Proving Temple's hypothesis for ¹Σ⁺, ³Σ⁺ and ³Π in HeH₃³⁺ (line with spacings R, 2R/3 and R, R = 1.5 bohr)

Two electrons move in the continuum around fixed nuclei: He, H(1), H(2) and H(3) lie on a line in that order, with spacings R, 2R/3 and R, where R = 1.5. In atomic units Ĥ = h₁ + h₂ + 1/r₁₂, with h = −∇²/2 − 2/r_He − 1/r_H(1) − 1/r_H(2) − 1/r_H(3). Energies omit the nuclear repulsion, 1/1 + 1/1.5 + 2/1.5 + 1/2.5 + 2/2.5 + 2/4 = 4.7. The point group is C∞v, of whose rotations about the z axis only multiples of 45° are used to sort the states. In each of the sectors ¹Σ⁺ (totally symmetric), ³Σ⁺ and ³Π (transforming like x), the levels are E₀ ≤ E₁ ≤ …, with each multiplet counted once. How much repulsion must a bound on E₁ keep for Temple's inequality to bound E₀?

Bounds are rounded outwards (lower ones and ρ down, upper ones up). Gaps and widths come from the printed numbers, and the gaps are rounded up.

For a normalized ψ of K symmetrized correlated Gaussians, λ = ⟨Ĥ⟩ is an upper bound and r = (Ĥ − λ)ψ is the residual. If λ < ρ ≤ E₁, then (Ĥ − E₀)(Ĥ − ρ) ≥ 0, which gives Temple's E₀ ≥ λ − ‖r‖²/(ρ − λ). Even with half its kinetic energy, h is certified to stay above −6.1. So with T the electrons' kinetic energy and any s > 0, Ĥ + c ≥ (T + s)/2 for c = 12.2 + s/2. Dividing the product by Ĥ + c discounts the residual's short wavelengths, and gives the weighted bound E₀ ≥ λ − μ(ρ + c)/(ρ − λ) for a certified μ ≥ 2⟨r|(T + s)⁻¹|r⟩. Both norms are rounded up far enough to cover the rounding of λ.

The states of h below −0.661 are counted by the eigenvalues above 1 of its Birman–Schwinger kernel. Expanding that in 2024 Sturmians, with a bound on the rest, shows that eigenvalue number 26 is at most 0.977, so there are only 25: 9×σ + 5×π + 2×δ + φ. Gaussian orbitals |i⟩ approximate those, and δ + 4×σ + 3×π more, marked °, allow for correlation. Bounds on their residuals prove h ≥ Σ eᵢ|i⟩⟨i| − 0.661(1 − P), where P projects on all 37. These are the main ones used below, with their radius about the centre of charge, their mean inverse distance from each kind of centre (which shows where they sit) and their e:

orbital | √⟨r²⟩ | ⟨1/r_He⟩ | ⟨1/r_H(1)⟩ | ⟨1/r_H(2)⟩ | ⟨1/r_H(3)⟩ | e
1σ | 1.55 | 1.71 | 0.90 | 0.54 | 0.29 | −3.431
2σ | 1.42 | 0.81 | 1.06 | 1.18 | 0.53 | −2.798
3σ | 2.17 | 0.51 | 0.74 | 0.73 | 0.96 | −1.973
1π | 2.01 | 0.55 | 0.63 | 0.53 | 0.34 | −1.707
4σ | 2.8 | 0.52 | 0.47 | 0.44 | 0.28 | −1.374
5σ | 2.8 | 0.51 | 0.54 | 0.65 | 0.57 | −1.320
2π | 2.6 | 0.46 | 0.45 | 0.48 | 0.41 | −1.278
6σ | 3.3 | 0.47 | 0.45 | 0.39 | 0.44 | −1.071
3π | 3.9 | 0.32 | 0.38 | 0.34 | 0.28 | −0.942
5π | 5.0 | 0.27 | 0.27 | 0.28 | 0.24 | −0.724
10σ° | 3.0 | 0.92 | 0.83 | 0.51 | 0.67 | −0.542
8π° | 3.4 | 0.64 | 0.53 | 0.54 | 0.35 | −0.251

Without repulsion a configuration has its bare energy, the sum of its e. A state with an electron outside P is only known to lie above −3.431 − 0.661 = −4.092, a ceiling on every bound from these orbitals. Bazley's projection restores part of the repulsion: by Cauchy–Schwarz, 1/r₁₂ is at least the operator that is (Q r₁₂ Q)⁻¹ on a set Q of configurations and 0 elsewhere, so that replacement lowers every level. A bound is set either by an eigenvalue of the matrix inside Q or by something left outside. Q starts from the lowest two configurations. Each later step adds the lowest one outside if that holds the bound down, and otherwise the one that gains most at that step. The first few give a certificate: with their bare energies D on a diagonal and a rounded matrix M ≥ Q r₁₂ Q, completing squares in D + M⁻¹ − x leaves as many negative ones as there are eigenvalues below x. That is done with the exact M⁻¹ and shown rounded, without terms under 0.0005, and rounding M and x can leave it a little below the table's row for the same configurations. The conclusions use each table's last row, and not these short certificates. Each table also shows how far below λ the two bounds on E₀ fall with that ρ, rounded up.

¹Σ⁺ has 13·14/2 (σ⊗σ) + 8·9/2 (π⊗π) + 3·4/2 (δ⊗δ) + 1·2/2 (φ⊗φ) = 134 configurations. With K = 256 (37 s), λ = −5.996830, ‖r‖² = 0.0971, s = 2, c = 13.2 and μ = 8.78×10⁻⁶.

added to Q | its bare energy | ρ set by | ρ | ρ − λ | Temple gap | weighted gap
nothing |  | 1σ 2σ | −6.229 | −0.232170 | no bound | no bound
(1σ)² | −3.431 − 3.431 = −6.862 | Q's matrix | −6.090 | −0.093170 | no bound | no bound
1σ 2σ | −3.431 − 2.798 = −6.229 | (2σ)² | −5.596 | 0.400830 | 0.243 | 0.000167
(2σ)² | −2.798 − 2.798 = −5.596 | Q's matrix | −5.559 | 0.437830 | 0.222 | 0.000154
1σ 3σ | −3.431 − 1.973 = −5.404 | Q's matrix | −5.544 | 0.452830 | 0.215 | 0.000149
1σ 6σ | −3.431 − 1.071 = −4.502 | Q's matrix | −5.538 | 0.458830 | 0.212 | 0.000147
1σ 10σ° | −3.431 − 0.542 = −3.973 | Q's matrix | −5.531 | 0.465830 | 0.209 | 0.000145
all 134 |  | Q's matrix | −5.479 | 0.517830 | 0.188 | 0.000131

In this order it takes two configurations to lift ρ above λ. For the first three, with x = −5.56:

rows of M | rows of M⁻¹, to four decimals | diagonal of D + M⁻¹ − x
1.295  −0.358  0.283 | 0.8369  0.1518  −0.1042 | −0.4651
−0.358  1.735  −0.348 | 0.1518  0.6276  0.0994 | −0.0414
0.283  −0.348  1.766 | −0.1042  0.0994  0.6025 | 0.5665

The quadratic form is about 0.567(v₃ − 0.184v₁ + 0.175v₂)² − 0.484(v₁ − 0.351v₂)² + 0.0009v₂². Outside Q nothing is below 1σ 3σ at −5.404, so E₁ ≥ −5.56, against the table's −5.559.

³Σ⁺ has 13·12/2 (σ⊗σ) + 8·7/2 (π⊗π) + 3·2/2 (δ⊗δ) = 109 configurations. With K = 256 (44 s), λ = −5.7510771, ‖r‖² = 0.0802, s = 2, c = 13.2 and μ = 5.89×10⁻⁶.

added to Q | its bare energy | ρ set by | ρ | ρ − λ | Temple gap | weighted gap
nothing |  | 1σ 3σ | −5.404 | 0.3470771 | 0.232 | 0.0001324
1σ 2σ | −3.431 − 2.798 = −6.229 | 1σ 3σ | −5.404 | 0.3470771 | 0.232 | 0.0001324
1σ 3σ | −3.431 − 1.973 = −5.404 | Q's matrix | −5.042 | 0.7090771 | 0.114 | 0.0000678
1σ 5σ | −3.431 − 1.320 = −4.751 | Q's matrix | −5.032 | 0.7190771 | 0.112 | 0.0000670
1σ 6σ | −3.431 − 1.071 = −4.502 | Q's matrix | −5.027 | 0.7240771 | 0.111 | 0.0000665
2σ 5σ | −2.798 − 1.320 = −4.118 | Q's matrix | −5.024 | 0.7270771 | 0.111 | 0.0000663
1σ 10σ° | −3.431 − 0.542 = −3.973 | Q's matrix | −5.022 | 0.7290771 | 0.111 | 0.0000661
all 109 |  | Q's matrix | −5.009 | 0.7420771 | 0.109 | 0.0000651

Dropping the repulsion already gives ρ > λ. For the first three, with x = −5.035:

rows of M | rows of M⁻¹, to four decimals | diagonal of D + M⁻¹ − x
2.31  −0.49  0.08 | 0.4489  0.0765  0.0067 | −0.7451
−0.49  2.94  −0.73 | 0.0765  0.3754  0.0905 | 0.0064
0.08  −0.73  2.96 | 0.0067  0.0905  0.3600 | 0.6440

The quadratic form is about −0.745(v₁ − 0.103v₂ − 0.009v₃)² + 0.644(v₃ + 0.142v₂)² + 0.0013v₂². Outside Q nothing is below 1σ 4σ at −4.805, so E₁ ≥ −5.035, against the table's −5.032.

³Π has 13·8 (σ⊗π) + 8·3 (π⊗δ) + 3·1 (δ⊗φ) = 131 configurations. With K = 256 (61 s), λ = −4.666371, ‖r‖² = 0.0620, s = 2, c = 13.2 and μ = 2.70×10⁻⁵. This ψ also reaches ³Φ, which Bazley's bound puts above −4.092.

added to Q | its bare energy | ρ set by | ρ | ρ − λ | Temple gap | weighted gap
nothing |  | 1σ 2π | −4.709 | −0.042629 | no bound | no bound
1σ 1π | −3.431 − 1.707 = −5.138 | Q's matrix | −4.703 | −0.036629 | no bound | no bound
1σ 2π | −3.431 − 1.278 = −4.709 | 2σ 1π | −4.505 | 0.161371 | 0.385 | 0.001455
2σ 1π | −2.798 − 1.707 = −4.505 | 1σ 3π | −4.373 | 0.293371 | 0.212 | 0.000813
1σ 3π | −3.431 − 0.942 = −4.373 | Q's matrix | −4.347 | 0.319371 | 0.195 | 0.000749
1σ 5π | −3.431 − 0.724 = −4.155 | Q's matrix | −4.343 | 0.323371 | 0.192 | 0.000740
1σ 8π° | −3.431 − 0.251 = −3.682 | Q's matrix | −4.338 | 0.328371 | 0.189 | 0.000729
all 131 |  | Q's matrix | −4.323 | 0.343371 | 0.181 | 0.000699

In this order it takes two configurations to lift ρ above λ. For the first three, with x = −4.349:

rows of M | rows of M⁻¹, to four decimals | diagonal of D + M⁻¹ − x
2.31  −0.40  0.01 | 0.4435  0.0612  0.0038 | −0.3455
−0.40  2.91  −0.22 | 0.0612  0.3545  0.0327 | −0.0055
0.01  −0.22  2.37 | 0.0038  0.0327  0.4250 | 0.2690

The quadratic form is about −0.346(v₁ − 0.177v₂ − 0.011v₃)² + 0.269(v₃ + 0.124v₂)² + 0.0013v₂². Outside Q nothing is below 1σ 3π at −4.373, so E₁ ≥ −4.373.

Below, E₀ is enclosed by λ and the smallest gap. Separate Ritz calculations bound E₁ from above. The width of E₀'s enclosure is given relative to the ionization energy (the ion's ground energy, from a separate trial function, less this level's upper bound: −3.429 + 5.996 = 2.567 for ¹Σ⁺, −3.429 + 5.751 = 2.322 for ³Σ⁺, −3.429 + 4.666 = 1.237 for ³Π).

sector | leading configurations of E₀ → E₁ (uncertified) | E₀ | width | E₁ | E₁ − E₀
¹Σ⁺ | (1σ)² (78%) → 1σ 2σ (65%) | [−5.996961, −5.996830] | 0.0051% | [−5.479, −5.428] | [0.517, 0.569]
³Σ⁺ | 1σ 2σ (98%) → 1σ 3σ (94%) | [−5.7511422, −5.7510771] | 0.0028% | [−5.009, −4.998] | [0.742, 0.754]
³Π | 1σ 1π (93%) → 1σ 2π (86%) | [−4.667070, −4.666371] | 0.057% | [−4.323, −4.312] | [0.343, 0.356]

The second Ritz value of ψ's Gaussians, −4.310 in ³Π, is above E₁ and would be a false ρ. The lowest triplet is ³Σ⁺, as the same methods give ³Π ≥ −4.667070, ³Δ ≥ −4.147 and at least −4.092 in every other sector.